Testing a 2-RDM bound against second-order perturbation theory: 6 electrons in 6 orbitals of nitromethane with its N–O4 bond stretched to 1.80 Å

Nitromethane (CH₃NO₂, SMILES C[N+](=O)[O-], with its heavy atoms numbered from the left), with its N–O4 bond stretched from 1.21 to 1.80 Å. Bond lengths in Å: C–N 1.47; N–O3 1.21. We keep 6 electrons in 6 localized RHF/cc-pVDZ orbitals, and freeze the other 26. Filled in the mean field: 1 = σ(C–N), 2 = σ(N–O4), 3 = π(N–O3). Empty: 4 = π*(N–O3), 5 = σ*(N–O4), 6 = σ*(C–N).

H = Σ h_pq E_pq + ½ Σ (pq|rs)(E_pq E_rs − δ_qr E_ps), where E_pq = a_p†a_q + b_p†b_q, and a and b annihilate up and down electrons. Our bounds are for this finite model, defined by these rounded integrals, with h_pq = h_qp, (pq|rs) = (qp|rs) = (rs|pq) and all others zero. Repulsion integrals under 10 were replaced by their mean field. All energies are in millihartree.
h11 = −3466, h22 = −3346, h33 = −2869, h44 = −2772, h55 = −1877, h66 = −2316, h12 = −235, h13 = 1, h15 = 115, h16 = 497, h23 = −1, h25 = −502, h26 = 71, h34 = −434, h46 = 4, h56 = −38
(11|11) = 762, (11|22) = 500, (11|33) = 421, (11|44) = 491, (11|55) = 319, (11|66) = 658, (22|22) = 746, (22|33) = 429, (22|44) = 518, (22|55) = 500, (22|66) = 458, (33|33) = 585, (33|44) = 566, (33|55) = 285, (33|66) = 383, (44|44) = 602, (44|55) = 330, (44|66) = 446, (55|55) = 712, (55|66) = 292, (66|66) = 639
(12|12) = 29, (13|13) = 16, (14|14) = 27, (15|15) = 18, (16|16) = 165, (23|23) = 26, (24|24) = 53, (25|25) = 118, (26|26) = 25, (34|34) = 183, (45|45) = 10, (46|46) = 20
(11|12) = 54, (11|15) = −48, (11|16) = −73, (11|25) = 102, (11|26) = −41, (11|34) = 126, (22|16) = −136, (22|25) = 129, (22|34) = 145, (22|56) = 16, (33|15) = −27, (33|16) = −94, (33|25) = 85, (33|34) = −52, (33|56) = 24, (44|12) = 16, (44|15) = −26, (44|16) = −123, (44|25) = 111, (44|34) = 21, (44|56) = 22, (55|12) = −22, (55|15) = 50, (55|16) = −62, (55|25) = −90, (55|34) = 64, (66|12) = 38, (66|15) = −42, (66|16) = −15, (66|25) = 95, (66|26) = −30, (66|34) = 105
(12|16) = −10, (12|25) = 13, (12|26) = −25, (12|34) = 16, (13|14) = 20, (13|23) = 10, (13|24) = 15, (13|36) = −10, (13|46) = −16, (14|23) = 14, (14|24) = 21, (14|36) = −14, (14|46) = −21, (15|25) = −30, (16|25) = −47, (16|34) = −50, (16|56) = −20, (23|24) = 37, (23|45) = 14, (23|46) = −11, (24|35) = 13, (24|45) = 21, (24|46) = −17, (25|34) = 44, (26|34) = −12, (26|56) = 10, (36|46) = 12

To see why a bound on the energy E of the lowest singlet is loose, we weaken the correlation. Let F = Σ ε_p n_p, where ε is the diagonal of the Fock matrix, and replace H by F + λ(H − F). Does the bound get the energy right to second order in λ, and which conditions make it do so? The variational 2-RDM (two-electron reduced density matrix) lower bound, or bootstrap, is a semidefinite program. Its unknowns are the one- and two-body moments (expectation values), and it minimizes ⟨H⟩ under conditions that the true state meets. The moments that it finds, the minimizer, need not be those of any state. They can be taken real, and averaged over spin rotations. We start with the sum rules ⟨N⟩ = 6, ⟨E_pq N⟩ = 6⟨E_pq⟩ and ⟨S²⟩ = 0, and with ⟨O†O⟩ ≥ 0 for every O that removes two electrons (the P condition), adds two (Q) or moves one (G). At each step we try further conditions, shortlist them by their results, and from that list keep the cheapest that gains at least half as much as the best, as λ → 0 when we aim at weak coupling and otherwise at λ = 1.

For orbital 1, say, α1 = a1†a1, β1 = b1†b1, α1′ = 1 − α1, n1 = E11, m1 = 2 − n1, S1 is its spin, and z1, s1 and d1 project on zero, single and double occupation. A configuration lists the number of electrons in each orbital. The upper bound comes from a trial state, here the lowest singlet eigenvector, at −12093.430. Its main configurations, with their weights rounded down, are 222000 92.1%, 220200 4.6%, 202020 0.66%, 022002 0.65%, 211110 0.42%, 212010 0.28%. Numbers are computed in floating point unless they are called proved. Proved bounds are rounded outwards. Unproved energies and gains can be off by 1 in their last digit, as we round them so that they add up. Working uses the printed numbers, an expectation value given without working uses the unrounded moments, and a 0 may be a small number rounded.

The ε_p = h_pp + Σ_i [2(pp|ii) − (pi|pi)], summed over filled i, are −907, −797, −626, 115, 195 and 492. The mean-field determinant has ⟨H⟩ = −12011.
Second-order perturbation theory lowers the energy by λ² times the sum over excitations of a squared matrix element divided by the rise in F. That is 183²/1482 ≈ 22.60 for 33→44, 165²/2798 ≈ 9.73 for 11→66, 118²/1984 ≈ 7.02 for 22→55, 4(14² − (−14)·(−50) + 50²)/2140 ≈ 3.73 for 13→46, 4·47²/2391 ≈ 3.70 for 12→56, 4(13² − 13·44 + 44²)/1733 ≈ 3.54 for 23→45, 53²/1824 ≈ 1.54 for 22→44, 2·30²/2094 ≈ 0.86 for 12→55 and 1.49 for the rest, which add up to 54.21.

At λ = 1, ½ and ¼, the lowest singlet's energy less the determinant's, divided by λ², is −82.430, −64.128 and −58.525. The gaps that P, Q and G leave, divided by λ², are 8.581, 5.972 and 5.122. Their limit as λ → 0 comes from another semidefinite program, for the first- and second-order changes in the moments, and is 4.552. It isn't zero, so P, Q and G get even the second-order energy wrong.

Step 1. We aim at weak coupling, and look at λ = ¼, with the lowest eigenvector there as the trial state. We show a few of the moments, rounded, in units of 10⁻⁵. We mostly pick ones that differ a lot from the trial state's, or that a test below depends on.
moment | meaning | trial state | minimizer
d4 | π*(N–O3) doubly occupied | 129 | 141
m2m3 | holes in σ(N–O4) times holes in π(N–O3) | 15 | 68
n4n5 | electrons in π*(N–O3) times electrons in σ*(N–O4) | 14 | 65
S3·S4 | spin correlation of π(N–O3) and π*(N–O3) | −17 | −11
S4·S6 | spin correlation of π*(N–O3) and σ*(C–N) | −4 | −5
E61² | a pair from σ(C–N) to σ*(C–N) | −3173 | −3525
E42E53 | electrons from σ(N–O4) to π*(N–O3) and from π(N–O3) to σ*(N–O4) | 388 | −438
Against the trial state, the minimizer changes the terms of H that move no electrons by +0.33. Among the others, it saves most on moving a pair from σ(C–N) to σ*(C–N) (−0.15), then two electrons from σ(N–O4) and π(N–O3) to π*(N–O3) and σ*(N–O4) (−0.08), then a pair from σ(N–O4) to σ*(N–O4) (−0.07).
With K = n4 + n5 + n6 electrons excited, ⟨K(K − 1)⟩/⟨K⟩ would be 1 for double excitations alone. It is 1.00 in the trial state and 1.57 in the minimizer, whose excitations come in larger bunches.

To leading order, a double excitation's probability is the square of its amplitude, the moment that moves two electrons from given filled to given empty spin orbitals. So the sum of those squares, divided by half the number of excited electrons, should be at most 1 to that order. It is 0.996 in the trial state and 1.132 in the minimizer, which gets more amplitude than it pays for in excited electrons.

To find the numbered tests, we scan thousands of simple inequalities at the minimizer, and pick a few that it breaks, favouring short ones with a large estimated gain.

(1) The spin of π*(N–O3) can't pair fully with π(N–O3), σ*(N–O4) and σ*(C–N) at once. They have spin j ≤ 3/2, and its product with a spin ½ is at least −(j + 1)/2. So S4·(S3 + S5 + S6) ≥ −(5/4) s4.
⟨(5/4) s4 + S3·S4 + S4·S5 + S4·S6⟩ = (5/4)(10) + (−11) + (−4) + (−5) = −7.5, which is impossible. The trial state gives 7.6. Mixing in 7.5/15.1 ≈ 50% of the trial state would repair it, so alone it can close at most that much of the gap.

(2) X = α3′ + β4 − α4 takes integer values, so X(X − 1) ≥ 0.
⟨½X(X − 1)⟩ = ⟨α4 − α3′α4 + α3′β4 − α4β4⟩ = 146 − 143.2 + 135.7 − 141.1 = −2.6, which is impossible. The trial state gives 1.91.

Erdahl's T1 condition is ⟨O†O + OO†⟩ ≥ 0 for any sum O of products of three annihilators. The three-body terms cancel. T2 is like T1, but for products of a creator followed by two annihilators. T2′ extends T2 by letting each of its two squares add its own single annihilators, on any of the same orbitals, to O. Three sets in braces give the orbitals for each of O's three factors. Doublet or quartet limits O to that spin.
A condition's cost is its number of Lagrange multipliers: one for an equation or inequality, and r(r + 1)/2 for each spin block with r rows, which makes 2034 for P, Q and G.
Several candidates are chosen in advance, with each factor on all the filled or all the empty orbitals. They include two blocks of T2′ that we already expect, together, to get the second order right. To search for good orbitals for another condition, we estimate the gains of many choices at the λ that we look at, solve with up to three of the most promising, and list the best at that λ. Other candidates may just take the orbitals of a numbered test. In all we solve with 20 conditions, and list 13.
condition | cost | gap/λ² at 1 | at ½ | at ¼ | as λ → 0
(1) alone | 1 | 8.573 | 5.669 | 4.858 | 4.343
(2) for every choice of orbitals | 30 | 8.532 | 5.872 | 5.041 | 4.464
T2 on {4,5,6}†{1,2,3}{1,2,3} | 423 | 8.581 | 5.972 | 5.122 | 4.552
T2′ on {1,2,3}†{2,3}{4,5} | 673 | 7.610 | 4.727 | 3.992 | 3.592
T2′ on {1,2,3}†{4,5,6}{4,5,6} | 825 | 5.572 | 1.910 | 0.849 | 0.210
T2′ on {4,5,6}†{1,2,3}{1,2,3} | 825 | 5.875 | 2.575 | 1.473 | 0.676
T2′ on {1,2,4}†{4,5}{2,3,4} | 1066 | 7.719 | 4.601 | 3.709 | 3.237
T2 on {1,2,3,4}†{4,5}{2,3,5} | 1200 | 6.674 | 4.141 | 3.413 | 2.982
T1 on {4,5,6}{1,2,3,4}{2,4,5,6} | 1312 | 4.802 | 2.543 | 1.919 | 1.540
T2′ on {1,2,3}†{4,5,6}{4,5,6} plus T2′ on {4,5,6}†{1,2,3}{1,2,3} | 1650 | 5.296 | 1.780 | 0.725 | 0.000
T2 on {1,2,3}†{1,2,3}{4,5,6} | 1863 | 5.672 | 2.565 | 1.761 | 1.347
T2 on {4,5,6}†{1,2,3}{4,5,6} | 1863 | 6.156 | 3.047 | 2.162 | 1.556
doublet T1 | 2485 | 1.784 | 0.819 | 0.578 | 0.468
The cheapest that gets the second order right, to these digits, is T2′ on {1,2,3}†{4,5,6}{4,5,6} plus T2′ on {4,5,6}†{1,2,3}{1,2,3}. We keep T2′ on {1,2,3}†{4,5,6}{4,5,6}.

Step 2. We aim at weak coupling, and look at λ = ¼, with the lowest eigenvector there as the trial state.
moment | meaning | trial state | minimizer
m3n5 | holes in π(N–O3) times electrons in σ*(N–O4) | 14 | 96
n4n5 | electrons in π*(N–O3) times electrons in σ*(N–O4) | 14 | 93
S3·S5 | spin correlation of π(N–O3) and σ*(N–O4) | 3 | 12
S4·S5 | spin correlation of π*(N–O3) and σ*(N–O4) | −5 | −13
E52² | a pair from σ(N–O4) to σ*(N–O4) | −3111 | −3172
⟨K(K − 1)⟩/⟨K⟩ is 1.68, against 1.00 in the trial state.

The ratio of squared amplitudes to excited pairs is now 0.997.

(3) The spin of π(N–O3) can couple to σ*(N–O4) only while that holds one electron, and S3·S5 is −¾ in a singlet and ¼ in a triplet. So S3·S5 ≤ ¼ s5.
⟨¼ s5 − S3·S5⟩ = ¼(23) − 12 = −6.25, which is impossible. The trial state gives 3. So alone it can close at most 6.25/9.25 ≈ 68% of the gap.

(4) The spin of σ*(N–O4) can't pair fully with σ(N–O4) and π*(N–O3) at once. They have spin j ≤ 1. So S5·(S2 + S4) ≥ −s5.
⟨s5 + S2·S5 + S4·S5⟩ = 23 + (−15) + (−13) = −5, which is impossible. The trial state gives 3.

We can ask that a few orbitals have a positive reduced density matrix, with only the electron numbers and spins that the other orbitals can complete. Its higher moments are new unknowns, shared with any other condition on those orbitals.
We solve with 10 conditions, and list 9.
condition | cost | gap/λ² at 1 | at ½ | at ¼ | as λ → 0
(3) alone | 1 | 5.572 | 1.900 | 0.842 | 0.210
density matrix of {2,4,5} | 105 | 5.306 | 1.828 | 0.819 | 0.210
quartet T1 | 210 | 5.289 | 1.820 | 0.814 | 0.210
T1 on {1,2,3}{1,2,3}{4,5,6} | 423 | 4.775 | 1.560 | 0.698 | 0.208
T1 on {1,2,3}{4,5,6}{4,5,6} | 423 | 5.276 | 1.763 | 0.781 | 0.210
T2′ on {4,5,6}†{1,2,3}{1,2,3} | 825 | 5.296 | 1.780 | 0.725 | 0.000
density matrix of {2,3,4,5} | 860 | 3.862 | 1.358 | 0.635 | 0.207
T2 on {1,3,4,5}†{2,3,4}{2,3,4,5} | 2130 | 4.761 | 1.564 | 0.719 | 0.210
T2′ on {2,3,4,5}†{2,3,4}{3,4,5} | 2380 | 4.204 | 1.505 | 0.710 | 0.210
The cheapest that gets the second order right, to these digits, is T2′ on {4,5,6}†{1,2,3}{1,2,3}. We keep T2′ on {4,5,6}†{1,2,3}{1,2,3}.

Step 3. We aim at full strength, and look at λ = 1. The unit is now 10⁻⁴.
moment | meaning | trial state | minimizer
d4 | π*(N–O3) doubly occupied | 491 | 519
m3n4 | holes in π(N–O3) times electrons in π*(N–O3) | 2009 | 2133
m3n5 | holes in π(N–O3) times electrons in σ*(N–O4) | 79 | 250
n4n5 | electrons in π*(N–O3) times electrons in σ*(N–O4) | 79 | 259
E52² | a pair from σ(N–O4) to σ*(N–O4) | −1680 | −1839
Against the trial state, the minimizer changes the terms of H that move no electrons by +9.23. Among the others, it saves most on moving a pair from σ(N–O4) to σ*(N–O4) (−1.88), then an electron from σ(N–O4) to σ*(N–O4) (−1.81), then an electron from π(N–O3) to π*(N–O3) (−1.68).
⟨K(K − 1)⟩/⟨K⟩ is 1.49, against 1.04 in the trial state.

(5) X = n4 − m3, the electrons in π(N–O3) and π*(N–O3) less 2, takes integer values, so X² ≥ X.
⟨X⟩ = ⟨n4 − m3⟩ = 1138 − 1095 = 43
⟨X²⟩ = ⟨m3 + n4 + 2 z3 + 2 d4 − 2 m3n4⟩ = 1095 + 1138 + 2(509) + 2(519) − 2(2133) = 23
⟨½X(X − 1)⟩ = ½(23) − ½(43) = −10, which is impossible. The trial state gives 11.9.

(6) This tests the amplitude for moving an electron from σ(N–O4) to σ*(N–O4) with the T1 operators u = a2a3b4, v = a3a4b5 and w = b1a2a5, writing (u,v) for ⟨u†v + vu†⟩.
(u,u) = ⟨α2α3β4 + α2′α3′β4′⟩ = ⟨β4 + α2′α3′ − α2′β4 − α3′β4⟩ = 569 + 47 − 73 − 520 = 23
(v,v) = ⟨α3α4β5 + α3′α4′β5′⟩ = ⟨α3′ − α3′α4 − α3′β5 + α4β5⟩ = 547 − 546 − 70 + 78 = 9
(w,w) = ⟨β1α2α5 + β1′α2′α5′⟩ = ⟨α5 + β1′α2′ − β1′α5 − α2′α5⟩ = 169 + 46 − 37 − 159 = 19
(u,v) = ⟨−a4†b5†b4a2⟩ = 30
(u,w) = ⟨a5†b1†b4a3⟩ = −12
(v,w) = 0
For O = 2u − 2v + w, (O,O) = 4(23) + 4(9) + 19 − 8(30) + 4(−12) − 4(0) = −141, which is impossible. The trial state gives 92. So alone it can close at most 141/233 ≈ 61% of the gap.

We solve with 7 conditions, and list 6.
condition | cost | gap/λ² at 1 | at ½ | at ¼ | as λ → 0
(6) alone | 1 | 5.202 | 1.756 | 0.719 | 0.000
(5) for every choice of orbitals | 15 | 5.261 | 1.780 | 0.725 | 0.000
quartet T1 | 210 | 5.022 | 1.691 | 0.687 | 0.000
T1 on {1,2,3}{4,5,6}{4,5,6} | 423 | 4.969 | 1.606 | 0.639 | 0.000
density matrix of {2,3,4,5} | 860 | 3.615 | 1.217 | 0.501 | 0.000
T2′ on {1,2,3,4,6}†{2,3,4}{3,4,5} | 3868 | 3.108 | 1.098 | 0.473 | 0.000
We keep the density matrix of {2,3,4,5}.

Step 4. We aim at full strength, and look at λ = 1.
moment | meaning | trial state | minimizer
d6 | σ*(C–N) doubly occupied | 73 | 90
m1m3 | holes in σ(C–N) times holes in π(N–O3) | 46 | 172
m1n4 | holes in σ(C–N) times electrons in π*(N–O3) | 53 | 191
E61 | an electron from σ(C–N) to σ*(C–N) | 80 | 76
E21n4 | an electron from σ(C–N) to σ(N–O4), times electrons in π*(N–O3) | −4 | −80
Against the trial state, the minimizer changes the terms of H that move no electrons by +6.71. Among the others, it saves most on moving an electron from σ(C–N) to σ*(C–N) (−1.35), then a pair from σ(N–O4) to σ*(N–O4) (−1.04), then two electrons from σ(N–O4) and π(N–O3) to π*(N–O3) and σ*(N–O4) (−0.96).
⟨K(K − 1)⟩/⟨K⟩ is 1.37, against 1.04 in the trial state.

(7) This tests the amplitude for moving an electron from σ(C–N) to σ(N–O4) with the T1 operators u = a1b4a6, v = a2b4a6 and w = a3a6b6.
(u,u) = ⟨α1β4α6 + α1′β4′α6′⟩ = ⟨α1′ − α1′β4 − α1′α6 + β4α6⟩ = 119 − 51 − 106 + 47 = 9
(v,v) = ⟨α2β4α6 + α2′β4′α6′⟩ = ⟨α2′ − α2′β4 − α2′α6 + β4α6⟩ = 163 − 46 − 31 + 47 = 133
(w,w) = ⟨α3α6β6 + α3′α6′β6′⟩ = ⟨α3′ − α3′α6 − α3′β6 + α6β6⟩ = 539 − 37 − 42 + 90 = 550
(u,v) = ⟨−a2†a1 + a2†a1β4 + a2†a1α6⟩ = −36 + (−24) + 6 = −54
(u,w) = ⟨−a3†b6†b4a1⟩ = −63
(v,w) = ⟨−a3†b6†b4a2⟩ = −4
For O = 9u + 3v + w, (O,O) = 81(9) + 9(133) + 550 + 54(−54) + 18(−63) + 6(−4) = −1598, which is impossible. The trial state gives 348.

(8) W = 2 S1·S6 + S4·S6 vanishes unless σ*(C–N) has an unpaired electron. If only orbital 1 has one too, W ≥ −3/2, and if only 4 has, W ≥ −¾. If both have, W is ¾ in the quartet and −¾ ± ½√3 in the doublets. So, rounding down, W ≥ −(13/8) s6.
⟨(13/8) s6 + 2 S1·S6 + S4·S6⟩ = (13/8)(33) + 2(−25) + (−18) ≈ −14.4, which is impossible. The trial state gives 13.7. So alone it can close at most 14.4/28.1 ≈ 51% of the gap.

We solve with 9 conditions, and list 7.
condition | cost | gap/λ² at 1 | at ½ | at ¼ | as λ → 0
(8) alone | 1 | 3.593 | 1.202 | 0.495 | 0.000
(7) with any coefficients | 6 | 3.400 | 1.154 | 0.479 | 0.000
T1 on {1,2,3}{1,2,3}{4,5,6} | 423 | 3.122 | 1.001 | 0.410 | 0.000
density matrix of {1,2,5,6} | 860 | 1.997 | 0.583 | 0.220 | 0.000
T2 on {4,5,6}†{1,2,3}{4,5,6} | 1863 | 3.146 | 1.036 | 0.423 | 0.000
doublet T1 | 2485 | 1.439 | 0.487 | 0.212 | 0.000
T2 on {1,2,3,4,6}†{3,4,6}{1,2,3,4} | 6085 | 2.341 | 0.723 | 0.296 | 0.000
We keep the density matrix of {1,2,5,6}.

At λ = 1 the gap is now 1.997, and the error in the second-order energy has gone from 4.552 to 0.000. Leaving out each addition in turn would lose 0.443, 0.007, 1.914 and 1.618 at λ = 1. For comparison, P, Q and G would leave 1.777 with all of T1 at a cost of 2695, or 0.152 with all of T2′ at a cost of 30201.

For the conditions that we kept, the Lagrange multipliers write H as a constant plus terms with nonnegative expectation values (a sum-of-squares certificate, too long to print). Rounding them and the trial state, checking in exact arithmetic and rounding the result outwards proves −12095.428 ≤ E ≤ −12093.430.
Evaluating the certificate in the trial state shows where the remaining gap is, rounded so as to add up: 0.066 in P, 0.246 in Q, 0.990 in G, 0.276 in T2′ on {1,2,3}†{4,5,6}{4,5,6}, 0.007 in T2′ on {4,5,6}†{1,2,3}{1,2,3}, 0.288 in the density matrix of {2,3,4,5} and 0.124 in the density matrix of {1,2,5,6}.